Handy–Bessis bounds for a symmetric top in the potential −40 cos²θ, with M = 3 and K = 1

A symmetric top, whose axis is at an angle θ to a field, has H = J² + V with V = −40 cos²θ. Energies are in units of the rotational constant B, and leave out the constant (A − B)K². The angular momentum is M = 3 about the field and K = 1 about the axis, and J is not truncated. Bound the lowest level of this sector, E₀.

Bounds, including derived ones, are rounded outwards (lower ones down, upper ones up). Widths and widening factors come from the printed numbers, and keep two significant digits.

Let z = cos θ, with a prime for d/dz. The lowest state has no node, so μₜ = ∫zᵗ Gψ dz, with G = (1 − z) (1 + z)², are the moments of a positive measure. For a test function Gh, (H − E)Gh = GR with
  R = (z² − 1)h″ + (8z − 2)h′ + (−40z² + 12 − E)h.
At E = E₀, ∫GRψ dz = 0. Taking h = zᵗ gives
  −40μₜ₊₂ + [(t + 3)(t + 4) − E]μₜ − 2tμₜ₋₁ − t(t − 1)μₜ₋₂ = 0
With μ₀ = 1, in terms of E and μ₁,
  μ₂ = 0.3 − 0.025E
  μ₃ = −0.05 + 0.5μ₁ − 0.025Eμ₁
  μ₄ = (280 − 42E + E² − 160μ₁)/1600
  μ₅ = (−156 + 8E + 600μ₁ − 62Eμ₁ + E²μ₁)/1600
  μ₆ = (10560 − 2152E + 98E² − E³ − 15360μ₁ + 480Eμ₁)/64000

Their Hankel matrix must be positive, also when weighted by 1 − z². For instance,
  μ₂ − μ₁² = 0.3 − 0.025E − μ₁² ≥ 0
  μ₂μ₄ − μ₃² = (3200 − 784E + 54E² − E³ + 1280μ₁ − 16000μ₁² + 1600Eμ₁² − 40E²μ₁²)/64000 ≥ 0
Where that fails, some h has R > 0, which the integral above forbids at E₀. At E = −5,
  h = z⁴ − z³ + 0.6z² − 0.15z + 0.07
  h′ = 4z³ − 3z² + 1.2z − 0.15
  h″ = 12z² − 6z + 1.2
  R = −40z⁶ + 40z⁵ + 37z⁴ − 49z³ + 12.2z² − 0.15z + 0.29
R is positive for −1 < z < 1, with minimum 0.034 at z ≈ 0.567. As h > 0 too, the local energy E + R/h exceeds E, and E₀ > −5 (Barta).
At E = −2.08,
  h = z⁸ − z⁷ + z⁶ + 0.4z⁵ + 0.6z⁴ + 0.43z³ + 0.49z² + 0.188z + 0.0985
  h′ = 8z⁷ − 7z⁶ + 6z⁵ + 2z⁴ + 2.4z³ + 1.29z² + 0.98z + 0.188
  h″ = 56z⁶ − 42z⁵ + 30z⁴ + 8z³ + 7.2z² + 2.58z + 0.98
  R = −40z¹⁰ + 40z⁹ + 94.08z⁸ − 144.08z⁷ + 26.08z⁶ + 42.432z⁵ − 18.752z⁴ − 1.3656z³ + 1.9992z² − 0.38896z + 0.03088
R is positive for −1 < z < 1, with minimum 7.1×10⁻⁴ at z ≈ 0.378. Also h > 0, so E₀ > −2.08.
At E = 3,
  h = −z⁴ − 100z³ − 70z² − 40z − 10
  h′ = −4z³ − 300z² − 140z − 40
  h″ = −12z² − 600z − 140
  R = 40z⁶ + 4000z⁵ + 2747z⁴ − 2292z³ − 878z² + 200z + 130
R is positive for −1 < z < 1, with minimum 18 at z ≈ 0.473. Here h changes sign at z ≈ −0.361. Kept only where h < 0, so that hR < 0, the test function is a trial state of energy below E, so E₀ < 3.
At E = −2.03,
  h = −z⁸ − 0.6z⁷ − 1.6z⁵ − 1.2z⁴ − 1.2z³ − 0.91z² − 0.515z − 0.1996
  h′ = −8z⁷ − 4.2z⁶ − 8z⁴ − 4.8z³ − 3.6z² − 1.82z − 0.515
  h″ = −56z⁶ − 25.2z⁵ − 32z³ − 14.4z² − 7.2z − 1.82
  R = 40z¹⁰ + 24z⁹ − 134.03z⁸ + 12.782z⁷ + 112.4z⁶ − 45.248z⁵ − 17.236z⁴ + 9.364z³ + 0.4367z² − 0.50545z + 0.049612
R is positive for −1 < z < 1, with minimum 0.0023 at z ≈ 0.534. Here h changes sign at z ≈ −0.585, so E₀ < −2.03.
The table has the best bounds found as more moments are used, each with an exactly checked h. Diagonalization guides the search for E. The interval's width is relative to the first excitation energy in this sector, E₁ − E₀ ≈ 12.6.

moments up to | matrix size | E₀ | width | seconds
z² | 2 | [−28.1, 12.1] | 3.2 | 0.02
z⁴ | 3 | [−13.4, 6.2] | 1.6 | 0.02
z⁶ | 4 | [−4.3, 1.3] | 0.44 | 0.02
z⁸ | 5 | [−2.32, −1.81] | 0.040 | 0.03
z¹⁰ | 6 | [−2.071, −2.032] | 0.0031 | 0.03
z¹² | 7 | [−2.0520, −2.0498] | 1.7×10⁻⁴ | 0.03
z¹⁴ | 8 | [−2.050945, −2.050853] | 7.3×10⁻⁶ | 0.04
z¹⁶ | 9 | [−2.0509004, −2.0508972] | 2.5×10⁻⁷ | 0.05
z²⁰ | 11 | [−2.0508988, −2.0508987] | 7.9×10⁻⁹ | 0.08

With moments up to z⁸: leaving out the matrix weighted by 1 − z² widens the interval to [−522.4, −1.1], by a factor of 1000.

E₀ is concave in the coefficient of z² in V, with slope ⟨z²⟩. The same method gives E₀ ≥ −2.57982 at −41 and E₀ ≥ −1.527829 at −39. The chords to E₀ ≤ −2.0508987 at −40 put ⟨z²⟩ in [0.5230, 0.5290], and diagonalization gives 0.5260.

Perturbation theory about the free top multiplies its lowest state by 1 + h₁ + h₂ + …, with
  h₁ = (10z + 20z²)/9
  h₂ = (3175z + 3200z² + 5400z³ + 5400z⁴)/2673
Its partial sums, of the terms as rounded, compare with the best bounds on E₀ as follows.

order | energy term | sum | (sum − nearer bound)/(E₁ − E₀)
0 and 1 | 16/3 ≈ 5.33 | 5.33 | 0.59
2 | −4250/891 ≈ −4.77 | 0.56 | 0.21
3 | ≈ −3.94 | −3.38 | −0.11
4 | ≈ −1.90 | −5.28 | −0.26
5 | ≈ 1.11 | −4.17 | −0.17
6 | ≈ 3.54 | −0.63 | 0.11

Let E* be the lowest level for M = 4. With test functions (1 − z)^(3/2) (1 + z)^(5/2) h,
  R = (z² − 1)h″ + (10z − 2)h′ + (−40z² + 20 − E)h
  −40μₜ₊₂ + [(t + 4)(t + 5) − E]μₜ − 2tμₜ₋₁ − t(t − 1)μₜ₋₂ = 0
  μ₂ = 0.5 − 0.025E
  μ₃ = −0.05 + 0.75μ₁ − 0.025Eμ₁
  μ₄ = (760 − 62E + E² − 160μ₁)/1600
At E = 10.3,
  h = z⁶ + 0.3z⁴ + 0.4z³ + 0.5z² + 0.17z + 0.146
  h′ = 6z⁵ + 1.2z³ + 1.2z² + z + 0.17
  h″ = 30z⁴ + 3.6z² + 2.4z + 1
  R = −40z⁸ + 87.7z⁶ − 28z⁵ − 31.49z⁴ + 9.08z³ + 4.01z² − 1.051z + 0.0762
R is positive for −1 < z < 1, with minimum 0.011 at z ≈ 0.591. Also h > 0, so E* > 10.3.
At E = 10.85,
  h = −z⁶ − 2z⁵ − 1.6z³ − z² − 0.7z − 0.335
  h′ = −6z⁵ − 10z⁴ − 4.8z² − 2z − 0.7
  h″ = −30z⁴ − 40z³ − 9.6z − 2
  R = 40z⁸ + 80z⁷ − 99.15z⁶ − 82.3z⁵ + 90z⁴ − 4.24z³ − 8.15z² + 0.195z + 0.33475
R is positive for −1 < z < 1, with minimum 0.016 at z ≈ 0.329. Here h changes sign at z ≈ −0.491, so E* < 10.85.
Moments up to z²⁰ put E* in [10.6333629, 10.6333630], and E* − E₀ in [12.6842616, 12.6842618].